A sum of squares for two coupled anharmonic coordinates

(a) A particle in two dimensions has H = −∇² + V with V = y⁴/2 + 9x² − xy/4 + y²/4 (ħ²/2m = 1). E₀ is its lowest energy. Enclose E₀ between a sum of squares and a Gaussian.
(b) As in (a), with V = y⁴/2 + 9x² − xy/4 + y²/2.
(c) As in (a), with V = y⁴/2 + 9x² − xy/4 + 4y².

Bounds are rounded outwards (lower ones down, upper ones up). Gaps and percentages come from the rounded numbers as printed.

(a) For any real vector field W, H = ΣAᵢ†Aᵢ + U with Aᵢ = ∂ᵢ + Wᵢ and U = V + div W − |W|². So E₀ ≥ min U.

W = (x, y) has div W = 2 and |W|² = x² + y², so
  U = y⁴/2 + 8x² − xy/4 − 3y²/4 + 2
    = (1/2)(y² − 1)² + 8(x − y/64)² + 127y²/512 + 3/2
and E₀ ≥ 3/2 = 1.5.

W = (47x/16, 7y/8) has div W = 61/16 and |W|² = 2209x²/256 + 49y²/64, so
  U = y⁴/2 + 95x²/256 − xy/4 − 33y²/64 + 61/16
    = (1/2)(y² − 37/64)² + (95/256)(x − 32y/95)² + 31y²/1520 + 29863/8192
and E₀ ≥ 29863/8192 > 3.645.

Upper bound. Let ψ² be Gaussian with covariance C = [[α, κ], [κ, β]] and mean 0, so that its kinetic energy is tr C⁻¹/4. Here ⟨V⟩ = 3β²/2 + 9α − κ/4 + β/4. With α = 1/6, β = 5/12 and κ = 1/240, E₀ ≤ (2000/1333 + 800/1333) + (25/96 + 3/2 − 1/960 + 5/48) < 3.965.

So 3.645 ≤ E₀ ≤ 3.965, a gap of 8.1% of the zero-point energy. Numerically (uncertified) E₀ ≈ 3.9510. On the same scale the lower bounds 1.500 and 3.645 miss it by 62% and 7.7%, and the upper by 0.35%.

(b) W = (x, y) has div W = 2 and |W|² = x² + y², so
  U = y⁴/2 + 8x² − xy/4 − y²/2 + 2
    = (1/2)(y² − 3/4)² + 8(x − y/64)² + 127y²/512 + 55/32
and E₀ ≥ 55/32 > 1.718.

W = (47x/16, y) has div W = 63/16 and |W|² = 2209x²/256 + y², so
  U = y⁴/2 + 95x²/256 − xy/4 − y²/2 + 63/16
    = (1/2)(y² − 11/20)² + (95/256)(x − 32y/95)² + 3y²/380 + 3029/800
and E₀ ≥ 3029/800 > 3.786.

Upper bound. Here ⟨V⟩ = 3β²/2 + 9α − κ/4 + β/2. With α = 1/6, β = 1/3 and κ = 0, E₀ ≤ (3/2 + 3/4) + (1/6 + 3/2 + 1/6) = 49/12 < 4.084.

So 3.786 ≤ E₀ ≤ 4.084, a gap of 7.4% of the zero-point energy. Numerically (uncertified) E₀ ≈ 4.0538. On the same scale the lower bounds 1.718 and 3.786 miss it by 58% and 6.6%, and the upper by 0.74%.

(c) W = (11x/5, 11y/5) has div W = 22/5 and |W|² = 121x²/25 + 121y²/25, so
  U = y⁴/2 + 104x²/25 − xy/4 − 21y²/25 + 22/5
    = (1/2)(y² − 17/20)² + (104/25)(x − 25y/832)² + 1039y²/166400 + 3231/800
and E₀ ≥ 3231/800 > 4.038.

W = (89x/30, 31y/15) has div W = 151/30 and |W|² = 7921x²/900 + 961y²/225, so
  U = y⁴/2 + 179x²/900 − xy/4 − 61y²/225 + 151/30
    = (1/2)(y² − 13/36)² + (179/900)(x − 225y/358)² + 819y²/71600 + 64387/12960
and E₀ ≥ 64387/12960 > 4.968.

Upper bound. Here ⟨V⟩ = 3β²/2 + 9α − κ/4 + 4β. With α = 1/6, β = 1/4 and κ = 0, E₀ ≤ (3/2 + 1) + (3/32 + 3/2 + 1) = 163/32 < 5.094.

So 4.968 ≤ E₀ ≤ 5.094, a gap of 2.5% of the zero-point energy. Numerically (uncertified) E₀ ≈ 5.0852. On the same scale the lower bounds 4.038 and 4.968 miss it by 21% and 2.3%, and the upper by 0.17%.